Choosing N-representability conditions beyond P, Q and G: 7 electrons in 6 orbitals of SiAs at 2.19 Å

SiAs, with its nuclei 2.19 Å apart along z. We keep 7 electrons in 6 delocalized ROHF/def2-TZVP orbitals of the doublet, named by their main parts, and freeze the other 40. Filled in the mean field: 1 = s(As) + σ(Si–As), 2 = s(As) − σ(Si–As), 3 = π(Si–As). Half filled: 4 = π′(Si–As). Empty: 5 = π*(Si–As), 6 = σ*(Si–As).

H = Σ h_pq E_pq + ½ Σ (pq|rs)(E_pq E_rs − δ_qr E_ps), where E_pq = a_p†a_q + b_p†b_q, and a and b annihilate up and down electrons. Our bounds are for this finite model, defined by these rounded integrals, with h_pq = h_qp, (pq|rs) = (qp|rs) = (rs|pq) and all others zero. All energies are in millihartree.
h11 = −2841, h22 = −2401, h33 = −2149, h44 = −2199, h55 = −1794, h66 = −1846, h12 = 71, h16 = 229, h26 = −47, h35 = 214
(11|11) = 442, (11|22) = 385, (11|33) = 348, (11|44) = 361, (11|55) = 291, (11|66) = 351, (22|22) = 385, (22|33) = 310, (22|44) = 319, (22|55) = 275, (22|66) = 325, (33|33) = 319, (33|44) = 296, (33|55) = 285, (33|66) = 298, (44|44) = 337, (44|55) = 262, (44|66) = 299, (55|55) = 309, (55|66) = 293, (66|66) = 338
(12|12) = 94, (13|13) = 60, (14|14) = 65, (15|15) = 23, (16|16) = 47, (23|23) = 22, (24|24) = 23, (25|25) = 18, (26|26) = 58, (34|34) = 15, (35|35) = 72, (36|36) = 15, (45|45) = 7, (46|46) = 15, (56|56) = 19
(11|12) = −24, (11|16) = −60, (11|26) = 15, (11|35) = −55, (22|12) = 7, (22|16) = −15, (22|26) = 23, (22|35) = −40, (33|12) = −21, (33|16) = −31, (33|26) = −5, (33|35) = −26, (44|12) = −12, (44|16) = −38, (44|26) = 3, (44|35) = −31, (55|12) = −27, (55|16) = −4, (55|26) = −30, (55|35) = 24, (66|12) = −46, (66|16) = −18, (66|26) = −23, (66|35) = 3
(12|16) = 4, (12|26) = 53, (12|35) = −44, (13|15) = −27, (13|23) = −1, (13|25) = −24, (13|36) = −8, (13|56) = 21, (14|24) = 2, (14|46) = −12, (15|23) = −13, (15|25) = 11, (15|36) = 11, (15|56) = −2, (16|26) = −19, (16|35) = 31, (23|25) = −4, (23|36) = −4, (23|56) = −11, (24|46) = −3, (25|36) = −5, (25|56) = −9, (26|35) = −46, (34|45) = −4, (36|56) = 2

How cheaply can we bound the energy E of the lowest doublet to within 0.15? The variational 2-RDM (two-electron reduced density matrix) lower bound, or bootstrap, is a semidefinite program. Its unknowns are the one- and two-body moments (expectation values), and it minimizes ⟨H⟩ under conditions that the true state meets. The moments that it finds, the minimizer, need not be those of any state. They can be taken real, and averaged over spin rotations and the changes of orbitals' signs that leave H unchanged. For an open shell, averaging over rotations makes the program smaller but the bound weaker. We start with the sum rules ⟨N⟩ = 7, ⟨E_pq N⟩ = 7⟨E_pq⟩ and ⟨S²⟩ = ¾, and with ⟨O†O⟩ ≥ 0 for every O that removes two electrons (the P condition), adds two (Q) or moves one (G). At each step we try further conditions, going on to larger ones, up to a limit, if none gains much. We shortlist them by their results, and from that list keep the cheapest that meets the target, or else the cheapest that gains at least nine tenths as much as the best.

For orbital 1, say, α1 = a1†a1, β1 = b1†b1, α1′ = 1 − α1, n1 = E11, m1 = 2 − n1, q1 = n1 − 1, S1 is its spin, and z1, s1 and d1 project on zero, single and double occupation. A configuration lists the number of electrons in each orbital. The upper bound comes from a trial state, here the lowest doublet eigenvector, at −10197.211. Its main configurations, with their weights rounded down, are 222100 94.2%, 220120 3.1%, 211111 0.92%, 221110 0.79%, 202102 0.26%, 121111 0.25%. Numbers are computed in floating point unless they are called proved. Proved bounds are rounded outwards. Unproved energies and gains can be off by 1 in their last digit, as we round them so that they add up. Working uses the printed numbers, an expectation value given without working uses the unrounded moments, and a 0 may be a small number rounded.

Step 1. P, Q and G give −10201.118, which leaves a gap of 3.907. We show a few of the moments, rounded, in units of 10⁻⁴. We mostly pick ones that differ a lot from the trial state's, or that a test below depends on.
moment | meaning | trial state | minimizer
d6 | σ*(Si–As) doubly occupied | 45 | 65
q4 | excess electrons in π′(Si–As) | 0 | 268
s4 | π′(Si–As) singly occupied | 10000 | 9730
m1n6 | holes in orbital 1 times electrons in σ*(Si–As) | 72 | 150
m2n6 | holes in orbital 2 times electrons in σ*(Si–As) | 221 | 279
S3·S4 | spin correlation of π(Si–As) and π′(Si–As) | 21 | 99
E62E53 | electrons from orbital 2 to σ*(Si–As) and from π(Si–As) to π*(Si–As) | 1809 | 1972
Against the trial state, the minimizer changes the terms of H that move no electrons by +4.56. Among the others, it saves most on moving two electrons from orbital 2 and π(Si–As) to π*(Si–As) and σ*(Si–As) (−1.53), then a pair from orbital 1 to σ*(Si–As) (−1.44), then an electron from π(Si–As) to π*(Si–As) (−1.28).

Erdahl's T1 condition is ⟨O†O + OO†⟩ ≥ 0 for any sum O of products of three annihilators. The three-body terms cancel. T2 is like T1, but for products of a creator followed by two annihilators. The negative eigenvalues of the whole T1 matrix, over spin orbitals, add up to −1180 in those units, with most weight on products of the orbitals 345 (29%), 346 (9%), 136 (8%) and 126 (8%). Those of T2 add up to −4781, led by 5†35 (7%), 5†45 (7%), 3†34 (6%) and 3†35 (6%).

To find the numbered tests, we scan thousands of simple inequalities at the minimizer, and pick a few that it breaks, favouring short ones with a large estimated gain. For contrast, we sometimes add one that it meets.

(1) X = α1′ + α2′ − α6 takes integer values, so X(X − 1) ≥ 0.
⟨½X(X − 1)⟩ = ⟨α6 + α1′α2′ − α1′α6 − α2′α6⟩ = 113 + 13 − 41 − 94 = −9, which is impossible. The trial state gives 9.6.

(2) The spin of σ*(Si–As) can't pair fully with orbital 2 and π*(Si–As) at once. They have spin j ≤ 1, and its product with a spin ½ is at least −(j + 1)/2. So S6·(S2 + S5) ≥ −s6.
⟨s6 + S2·S6 + S5·S6⟩ = 96 + (−74) + (−50) = −28, which is impossible. The trial state gives 23.2.

(3) The spin of π′(Si–As) can couple to π(Si–As) only while that holds one electron, and S3·S4 is −¾ in a singlet and ¼ in a triplet. So S3·S4 ≤ ¼ s3.
⟨¼ s3 − S3·S4⟩ = ¼(208) − 99 = −47, which is impossible. The trial state gives 28.3.

Braces limit O to some orbitals. Three sets in braces give the orbitals for each of O's three factors. Doublet or quartet limits O to that spin. We can ask that a few orbitals have a positive reduced density matrix, with only the electron numbers and spins that the other orbitals can complete. Its higher moments are new unknowns, shared with any other condition on those orbitals.
A condition's cost is its number of Lagrange multipliers: one for an equation or inequality, and r(r + 1)/2 for each spin block with r rows, which makes 2034 for P, Q and G. Its least eigenvalue is that of its matrix at the current minimizer, in the moments' units, with a row for each distinct product of operators. Its gain is the rise in the bound when we add it and solve again. A density matrix has a row for each allowed state. Higher moments are chosen to make the least eigenvalue as large as possible, even where kept conditions share them.
To search for good orbitals for a type of condition, we estimate the gains of many choices, solve with up to three of the most promising, and list the best. Other candidates may just take the orbitals of a numbered test. In all we solve with 18 conditions, and list 8.
condition | cost | least eigenvalue | gain
density matrix of {3,4} | 15 | −24 | 0.047
(1) for every choice of orbitals | 20 | – | 0.076
(3) for every choice of orbitals | 30 | – | 0.057
T1 on {3,4,5} | 37 | −177 | 0.577
T2 on {1,3} | 39 | −7.6 | 0.034
quartet T1 on {1,2,3,5,6} | 55 | −14 | 0.380
(2) for every choice of orbitals | 60 | – | 0.142
T2 on {5,6}†{1,2}{5,6} | 172 | −19 | 0.342
We keep T1 on {3,4,5}, and the gap falls to 3.330.

Step 2.
moment | meaning | trial state | minimizer
q4 | excess electrons in π′(Si–As) | 0 | 211
s4 | π′(Si–As) singly occupied | 10000 | 9787
z1 | orbital 1 empty | 8 | 26
S2·S4 | spin correlation of orbital 2 and π′(Si–As) | −1 | 29
E62E53 | electrons from orbital 2 to σ*(Si–As) and from π(Si–As) to π*(Si–As) | 1809 | 1956

The negative eigenvalues of T1 add up to −581, led by 246 (20%), 126 (12%), 156 (9%) and 136 (8%). Those of T2 add up to −2790, led by 6†36 (5%), 5†26 (5%), 6†56 (5%) and 5†35 (5%).

(4) W = 2 S1·S3 + S1·S6 vanishes unless orbital 1 has an unpaired electron. If only orbital 3 has one too, W ≥ −3/2, and if only 6 has, W ≥ −¾. If both have, W is ¾ in the quartet and −¾ ± ½√3 in the doublets. So, rounding down, W ≥ −(13/8) s1.
⟨(13/8) s1 + 2 S1·S3 + S1·S6⟩ = (13/8)(27) + 2(−34) + (−11) ≈ −35, which is impossible. The trial state gives 22.8. Mixing in 35/57.8 ≈ 61% of the trial state would repair it, so alone it can close at most that much of the gap.

(5) This tests the amplitude for moving an electron from orbital 1 to orbital 2 with the T1 operators u = a2b4a6, v = a1b4a6 and w = b2a4a6, writing (u,v) for ⟨u†v + vu†⟩.
(u,u) = ⟨α2β4α6 + α2′β4′α6′⟩ = ⟨α2′ − α2′β4 − α2′α6 + β4α6⟩ = 115 − 93 − 97 + 57 = −18, which is already impossible
(v,v) = ⟨α1β4α6 + α1′β4′α6′⟩ = ⟨α1′ − α1′β4 − α1′α6 + β4α6⟩ = 39 − 21 − 37 + 57 = 38
(w,w) = ⟨β2α4α6 + β2′α4′α6′⟩ = ⟨β2′ − β2′α4 − β2′α6 + α4α6⟩ = 115 − 93 − 50 + 79 = 51
(u,v) = ⟨−a2†a1 + a2†a1β4 + a2†a1α6⟩ = −34 + 24 + 38 = 28
(u,w) = ⟨−a2†b4†b2a4⟩ = 20
(v,w) = ⟨−a4†b2†b4a1⟩ = −16
For O = 2u − v − w, (O,O) = 4(−18) + 38 + 51 − 4(28) − 4(20) + 2(−16) = −207, which is impossible. The trial state gives 120. So alone it can close at most 207/327 ≈ 63% of the gap.

(6) Let T = S1 + S2 + S6, the spin of orbitals 1, 2 and 6, and X = s2 − s1 − s6. If just 2 is singly occupied, X = 1 and a spin is left over, so T² ≥ ¾. Otherwise X ≤ 0. So T² ≥ ¾X.
⟨T² − ¾X⟩ = ⟨(3/2) s1 + (3/2) s6 + 2 S1·S2 + 2 S1·S6 + 2 S2·S6⟩ = (3/2)(27) + (3/2)(97) + 2(−2) + 2(−11) + 2(−70) = 20, so it holds. The trial state gives 86.

T2′ extends T2 by letting each of its two squares add its own single annihilators, on any of the same orbitals, to O.
We solve with 28 conditions, and list 12. From a long list like this one we also drop some at random, but never the best of all.
condition | cost | least eigenvalue | gain
(5) alone | 1 | – | 0.218
(4) alone | 1 | – | 0.097
T1 on {4}{6}{1,2} | 13 | −55 | 0.345
T2 on {1,6}†{4}{1,6} | 46 | −22 | 0.233
quartet T1 on {1,2,3,5,6} | 55 | −8.5 | 0.186
T2′ on {1}†{3}{1,6} | 58 | −10 | 0.066
density matrix of {1,2,6} | 104 | −1.3 | 0.349
(4) for every choice of orbitals | 120 | – | 0.156
T1 on {1,2,4,6} | 220 | −67 | 0.746
T2 on {1,4,6} | 423 | −22 | 0.235
quartet T2 on {1,2,3,5,6}†{1,3,6}{2,3,6} | 465 | −22 | 0.966
T1 on {1,2}{1,2,6}{1,3,4,5} | 490 | −67 | 1.048
We keep quartet T2 on {1,2,3,5,6}†{1,3,6}{2,3,6}, and the gap falls to 2.364.

Step 3.
moment | meaning | trial state | minimizer
q4 | excess electrons in π′(Si–As) | 0 | 170
s4 | π′(Si–As) singly occupied | 10000 | 9830
m2n6 | holes in orbital 2 times electrons in σ*(Si–As) | 221 | 285
m2q4 | holes in orbital 2 times excess electrons in π′(Si–As) | 0 | 146
E62E53 | electrons from orbital 2 to σ*(Si–As) and from π(Si–As) to π*(Si–As) | 1809 | 1941

The negative eigenvalues of T1 add up to −404, led by 246 (22%), 156 (19%), 135 (9%) and 126 (9%). Those of T2 add up to −1876, led by 5†35 (8%), 5†56 (4%), 3†26 (4%) and 2†16 (4%).

(7) This tests the amplitude for moving an electron from orbital 1 to orbital 2 with the T1 operators u = a2b4a6, v = a1b4a6, w = b2a4a6 and x = b1a2a4.
(u,u) = ⟨α2β4α6 + α2′β4′α6′⟩ = ⟨α2′ − α2′β4 − α2′α6 + β4α6⟩ = 117 − 101 − 94 + 72 = −6, which is already impossible
(v,v) = ⟨α1β4α6 + α1′β4′α6′⟩ = ⟨α1′ − α1′β4 − α1′α6 + β4α6⟩ = 36 − 18 − 31 + 72 = 59
(w,w) = ⟨β2α4α6 + β2′α4′α6′⟩ = ⟨β2′ − β2′α4 − β2′α6 + α4α6⟩ = 117 − 101 − 49 + 85 = 52
(x,x) = ⟨β1α2α4 + β1′α2′α4′⟩ = ⟨α4 + β1′α2′ − β1′α4 − α2′α4⟩ = 5085 + 12 − 18 − 90 = 4989
(u,v) = ⟨−a2†a1 + a2†a1β4 + a2†a1α6⟩ = −32 + 27 + 35 = 30
(u,w) = ⟨−a2†b4†b2a4⟩ = 11
(u,x) = ⟨−a6†b4†b1a4⟩ = −170
(v,w) = ⟨−a4†b2†b4a1⟩ = −15
(v,x) = 0
(w,x) = ⟨−a6†b2†b1a2⟩ = 5
For O = 20u − 8v − 4w + x, (O,O) = 400(−6) + 64(59) + 16(52) + 4989 − 320(30) − 160(11) + 40(−170) + 64(−15) − 16(0) − 8(5) = −11963, which is impossible. The trial state gives 7716. So alone it can close at most 11963/19679 ≈ 61% of the gap.

We solve with 24 conditions, and list 10.
condition | cost | least eigenvalue | gain
(7) alone | 1 | – | 0.137
quartet T1 on {1,2,3,5,6} | 55 | −8.8 | 0.058
density matrix of {2,4,6} | 104 | −2.7 | 0.181
T1 on {1,2,4,6} | 220 | −50 | 0.378
T2′ on {1,2,6}†{4}{1,2,6} | 396 | −41 | 0.419
T2 on {2,4,6} | 423 | −24 | 0.075
T1 on {1,2}{1,2,6}{1,3,4,5} | 490 | −50 | 0.508
quartet T2 on {2,3,5,6}†{1,3,5,6}{2,3,5,6} | 820 | −22 | 0.317
density matrix of {1,2,4,6} | 846 | −1.4 | 0.906
T1 on {1,2,3,5,6} | 875 | −24 | 0.754
We keep the density matrix of {1,2,4,6}, and the gap falls to 1.458.

Step 4.
moment | meaning | trial state | minimizer
q4 | excess electrons in π′(Si–As) | 0 | 58
s4 | π′(Si–As) singly occupied | 10000 | 9941
m3n5 | holes in π(Si–As) times electrons in π*(Si–As) | 1502 | 1610
E23E65 | electrons from π(Si–As) to orbital 2 and from π*(Si–As) to σ*(Si–As) | 44 | 62
E62E53 | electrons from orbital 2 to σ*(Si–As) and from π(Si–As) to π*(Si–As) | 1809 | 1890
Against the trial state, the minimizer changes the terms of H that move no electrons by +2.36. Among the others, it saves most on moving two electrons from orbital 2 and π(Si–As) to π*(Si–As) and σ*(Si–As) (−0.69), then an electron from π(Si–As) to π*(Si–As) (−0.61), then a pair from π(Si–As) to π*(Si–As) (−0.56).

The negative eigenvalues of T1 add up to −180, led by 335 (12%), 356 (10%), 235 (9%) and 256 (7%). Those of T2 add up to −920, led by 5†35 (8%), 3†26 (6%), 3†25 (5%) and 5†36 (5%).

(8) This tests the amplitude for moving two electrons from π(Si–As) and π*(Si–As) to orbital 2 and σ*(Si–As) with the T1 operators u = a3b3a5, v = b2a3a6, w = a1b2a5 and x = a1b1a5.
(u,u) = ⟨α3β3α5 + α3′β3′α5′⟩ = ⟨α5 + α3′β3′ − α3′α5 − β3′α5⟩ = 458 + 354 − 434 − 371 = 7
(v,v) = ⟨β2α3α6 + β2′α3′α6′⟩ = ⟨α6 + β2′α3′ − β2′α6 − α3′α6⟩ = 116 + 43 − 44 − 35 = 80
(w,w) = ⟨α1β2α5 + α1′β2′α5′⟩ = ⟨α5 + α1′β2′ − α1′α5 − β2′α5⟩ = 458 + 9 − 11 − 48 = 408
(x,x) = ⟨α1β1α5 + α1′β1′α5′⟩ = ⟨α5 + α1′β1′ − α1′α5 − β1′α5⟩ = 458 + 14 − 11 − 16 = 445
(u,v) = ⟨−a6†b2†b3a5⟩ = −25
(u,w) = ⟨a3†b3†b2a1⟩ = 23
(u,x) = ⟨a3†b3†b1a1⟩ = 32
(v,w) = ⟨−a3†a6†a5a1⟩ = 77
(v,x) = 0
(w,x) = ⟨−b2†b1α1′ + b2†b1α5⟩ = −4 + 14 = 10
For O = 14u + 6v − 2w − x, (O,O) = 196(7) + 36(80) + 4(408) + 445 + 168(−25) − 56(23) − 28(32) − 24(77) − 12(0) + 4(10) = −1863, which is impossible. The trial state gives 845.

We solve with 12 conditions, and list 6.
condition | cost | least eigenvalue | gain
(8) with any coefficients | 10 | −8.2 | 0.019
quartet T1 | 210 | −0.39 | 0.000
T2 on {1,2,3}†{2,3}{5,6} | 378 | −9.9 | 0.060
T2 on {2,3,6} | 423 | −9.5 | 0.048
T1 on {1,2,3,5,6} | 875 | −24 | 0.489
T2′ on {2,5,6}†{3,5}{2,3,6} | 981 | −25 | 0.174
We keep T1 on {1,2,3,5,6}, and the gap falls to 0.969.

Step 5.
moment | meaning | trial state | minimizer
q4 | excess electrons in π′(Si–As) | 0 | 46
s4 | π′(Si–As) singly occupied | 10000 | 9953
m3q4 | holes in π(Si–As) times excess electrons in π′(Si–As) | 0 | 48
E51E63 | electrons from orbital 1 to π*(Si–As) and from π(Si–As) to σ*(Si–As) | −88 | −160
E62E53 | electrons from orbital 2 to σ*(Si–As) and from π(Si–As) to π*(Si–As) | 1809 | 1904

The negative eigenvalues of T1 add up to −15, led by 345 (48%), 246 (23%), 146 (7%) and 235 (3%). Those of T2 add up to −217, led by 6†26 (7%), 6†56 (6%), 5†35 (6%) and 5†36 (5%).

We solve with 16 conditions, and list 9.
condition | cost | least eigenvalue | gain
quartet T1 | 210 | 0.25 | 0.000
density matrix of {1,2,5,6} | 846 | −0.09 | 0.184
T1 on {2,3,4,5,6} | 875 | −1.6 | 0.012
T2′ on {2,5,6}†{3,5}{2,3,6} | 981 | −4.6 | 0.018
T2 on {1,2,3,6}†{5,6}{1,2,6} | 1200 | −1.9 | 0.029
T2′ on {1,2,6}†{3,5}{1,2,6} | 1252 | −3.6 | 0.060
density matrices of {1,2,5,6} and {2,3,5,6} | 1692 | −0.23 | 0.336
all of T1 | 2695 | −5.9 | 0.070
T2 on {1,2,3,5,6}†{2,5,6}{3,5,6} | 2950 | −3.5 | 0.030
The last addition has cut the gain of T2′ on {2,5,6}†{3,5}{2,3,6} from 0.174 to 0.018. We keep the density matrices of {1,2,5,6} and {2,3,5,6}, and the gap falls to 0.633.

Step 6.
moment | meaning | trial state | minimizer
q4 | excess electrons in π′(Si–As) | 0 | 34
s4 | π′(Si–As) singly occupied | 10000 | 9965
m3q4 | holes in π(Si–As) times excess electrons in π′(Si–As) | 0 | 35
E61E53 | electrons from orbital 1 to σ*(Si–As) and from π(Si–As) to π*(Si–As) | −818 | −886
E62E53 | electrons from orbital 2 to σ*(Si–As) and from π(Si–As) to π*(Si–As) | 1809 | 1865

The negative eigenvalues of T1 add up to −10, led by 345 (62%), 246 (20%), 146 (8%) and 166 (3%). Those of T2 add up to −70, led by 5†35 (9%), 5†36 (8%), 3†25 (7%) and 3†15 (7%).

We solve with 10 conditions, and list 8.
condition | cost | least eigenvalue | gain
quartet T1 | 210 | 0 | 0.000
density matrix of {1,3,5,6} | 846 | −0.04 | 0.064
density matrix of {1,2,5,6} | 846 | 0 | 0.000
all of T1 | 2695 | −4.4 | 0.051
T2′ on {1,2,3,5,6}†{1,2}{3,5,6} | 2950 | −0.92 | 0.006
quartet T2 | 4095 | −0.55 | 0.005
T2 on {1,2,3,5,6} | 9150 | −6.1 | 0.136
all of T2′ | 30201 | −17 | 0.526
We keep all of T2′, and the gap falls to 0.107.

These six additions cost 34116, and meet the target. Leaving out each addition in turn would lose 0.000, 0.000, 0.005, 0.000, 0.064 and 0.526. So T1 on {1,2,3,5,6}, the costliest that the target can spare, could now be dropped, which would save 875 and leave a gap of 0.107. For comparison, P, Q and G would leave 1.255 with all of T1 at a cost of 2695, or 0.174 with all of T2′ at a cost of 30201.

For the member of the multiplet with Sz = S, which S₊ annihilates, instead of the average over rotations, P, Q and G alone would cost 5772 and leave an energy gap of 1.716.

For the conditions that we kept, the Lagrange multipliers write H as a constant plus terms with nonnegative expectation values (a sum-of-squares certificate, too long to print). Rounding them and the trial state, checking in exact arithmetic and rounding the result outwards proves −10197.318 ≤ E ≤ −10197.210.
Evaluating the certificate in the trial state shows where the remaining gap is, rounded so as to add up: 0.002 in Q, 0.004 in G, 0.003 in the density matrix of {1,2,4,6}, 0.008 in the density matrices of {1,2,5,6} and {2,3,5,6} and 0.090 in all of T2′. The other conditions have under 0.001 each.